Casimir bounds for spins 2 on a sawtooth ring of 6 triangles

All 12 sites have spin s = 2. H = Σ J Sᵢ·Sⱼ over 18 bonds:
J = 2 on 1–2, 1–12, 2–3, 3–4, 4–5, 5–6, 6–7, 7–8, 8–9, 9–10, 10–11, 11–12
J = 1 on 1–3, 1–11, 3–5, 5–7, 7–9, 9–11
Bound E₀, the lowest of its 2.4×10⁸ energies, by splitting H into solvable pieces.

Bounds are rounded outwards (lower ones down, upper ones up). Gaps, the slack and its shares come from the printed numbers.

If H is a sum of pieces, E₀ is at least the sum of their lowest eigenvalues. S(A) sums the spins on the sites A, so S(A)² = Σ s(s+1) + 2Σ Sᵢ·Sⱼ. Two such spins of sizes a and b, coupled to c (written a ⊗ b → c), have S(A)·S(B) = [c(c+1) − a(a+1) − b(b+1)]/2. Images are under the 12 symmetries generated by (2 12)(3 11)(4 10)(5 9)(6 8) and (1 3)(4 12)(5 11)(6 10)(7 9).

Minimizing each bond, E₀ ≥ −12×2×2×(2 + 1) − 6×2×(2 + 1) = −180. That would need S₁·S(2,3,11,12) = −4×6 = −24, below its minimum −18.

A star is a site with some of its neighbours. A linear program shares the couplings among stars:
  0.5 S₁·S(2,3,11,12) ≥ −0.5×2×(8 + 1) = −9 [6 images]
  1.5 S₁·S(2,12) ≥ −1.5×2×(4 + 1) = −15; likewise S₃·S(2,4), S₅·S(4,6), S₇·S(6,8), S₉·S(8,10) and S₁₁·S(10,12)
Pairs in several pieces get their full J: 1.5 + 0.5 = 2 on 1–2; 2×0.5 = 1 on 1–3 (and pairs equivalent by symmetry). So E₀ ≥ −6×9 − 6×15 = −144. No weights do better: ⟨Sᵢ·Sⱼ⟩ = −5 on 1–2, 1–12, 2–3, 3–4, 4–5, 5–6, 6–7, 7–8, 8–9, 9–10, 10–11, 11–12; −4 on 1–3, 1–11, 3–5, 5–7, 7–9, 9–11 obeys all such inequalities at this energy. But it makes S(1,2,3)² = 18 + 2×(−2×5 − 4) = −10, below its minimum 0.

Adding triangles:
  S₁·S(2,12) ≥ −2×(4 + 1) = −10; likewise S₃·S(2,4), S₅·S(4,6), S₇·S(6,8), S₉·S(8,10) and S₁₁·S(10,12)
  0.5 S(1,2,3)² ≥ 0; likewise S(1,11,12)², S(3,4,5)², S(5,6,7)², S(7,8,9)² and S(9,10,11)²
Pairs in several pieces get their full J: 2×1 = 2 on 1–2 (and pairs equivalent by symmetry). Subtract the squares' s(s+1) terms, 9×6 = 54. So E₀ ≥ −6×10 − 54 = −114.

S(A)², S(B)² and S(A)·S(B) commute, so mixed pieces are solvable too, bonded or not:
  2 S₂·S(1,3) + 0.5 S(1,3)² is least at 2 ⊗ 4 → 2: 2×(−10) + 0.5×20 = −10 [6 images]
Subtract the squares' s(s+1) terms, 6×6 = 36. So E₀ ≥ −6×10 − 36 = −96.

Any state's mean energy bounds E₀ from above. A collinear state with 2, 4, 6, 8, 10, 12 down frustrates 1–3, 1–11, 3–5, 5–7, 7–9, 9–11 and gives −12×8 + 6×4 = −72. In a coupled state Sᵢ acts as gᵢS(A) (projection theorem), with g = 1 at first. Joining A to B adds the energy K times the product S(A)·S(B), where K = Σ J gᵢgⱼ over the bonds between them:
  Align S(1,3) to 4: g = 1/2, inner bonds 1×4 = 4.
  Align S(4,6) to 4: g = 1/2.
  S(1,3) with S₂, 4 ⊗ 2 → 2: product (6 − 20 − 6)/2 = −10, K = 2×2×(1/2) = 2, energy −20; g scales by (20 − 10)/6 = 5/3 and −2/3.
  S(1,2,3) with S₁₁, 2 ⊗ 2 → 4: product (20 − 6 − 6)/2 = 4, K = 1×(5/6) = 5/6, energy 10/3; g scales by 1/2 and 1/2.
  S(4,6) with S₅, 4 ⊗ 2 → 2: product (6 − 20 − 6)/2 = −10, K = 2×2×(1/2) = 2, energy −20; g scales by (20 − 10)/6 = 5/3 and −2/3.
  S(4,5,6) with S₈, 2 ⊗ 2 → 4: product (20 − 6 − 6)/2 = 4, K = 0, energy 0; g scales by 1/2 and 1/2.
  S(1,2,3,11) with S₁₂, 4 ⊗ 2 → 2: product (6 − 20 − 6)/2 = −10, K = 2×(5/12) + 2×(1/2) = 11/6, energy −55/3; g scales by (20 − 10)/6 = 5/3 and −2/3.
  S(1,2,3,11,12) with S₉, 2 ⊗ 2 → 4: product (20 − 6 − 6)/2 = 4, K = 1×(5/6) = 5/6, energy 10/3; g scales by 1/2 and 1/2.
  S(4,5,6,8) with S₇, 4 ⊗ 2 → 2: product (6 − 20 − 6)/2 = −10, K = 1×(−1/3) + 2×(5/12) + 2×(1/2) = 1.5, energy −15; g scales by (20 − 10)/6 = 5/3 and −2/3.
  S(1,2,3,9,11,12) with S₁₀, 4 ⊗ 2 → 2: product (6 − 20 − 6)/2 = −10, K = 2×(1/2) + 2×(5/12) = 11/6, energy −55/3; g scales by (20 − 10)/6 = 5/3 and −2/3.
  S(1,2,3,9,10,11,12) with S(4…8), 2 ⊗ 2 → 0: product (0 − 6 − 6)/2 = −6, K = 2×(125/216)×(25/36) + 1×(−5/9)×(125/216) + 1×(−2/3)×(5/6) + 2×(5/6)×(5/6) = 1705/1296, energy −1705/216.
So E₀ ≤ 4 − 2×20 + 2×10/3 − 2×55/3 − 15 − 1705/216 < −88.893, with S = 0.

method | certified E₀ | relative gap to −95.222
18 bonds | ≥ −180.000 | 89%
+ 72 stars | ≥ −144.000 | 51%
+ 6 triangles | ≥ −114.000 | 20%
6 pieces as above | ≥ −96.000 | 0.82%
SDP, ⟨O†O⟩ ≥ 0 for O linear in the spins (9 moments, <0.1 s) | ≥ −108.001 | 13%
SDP, O quadratic (223 moments, 0.2 s) | ≥ −95.962 | 0.78%
collinear | ≤ −72.000 | 24%
coupled | ≤ −88.893 | 6.6%
matrix-product state (80 multiplets kept, S = 0, 1 s) | ≤ −95.222 | 0

Uncertified ⟨Sᵢ·Sⱼ⟩, averaged over images, in the matrix-product state (coupled state in brackets): −4.66 (−4.51) on 1–2, 2.75 (3.21) on 1–3. The last split's slack, −95.222 + 96 = 0.778, divides among its pieces by how far their means in that state (from unrounded correlations) exceed their minima:
piece | mean | minimum | share with images
2 S₂·S(1,3) + 0.5 S(1,3)² | −9.8705 | −10 | 100%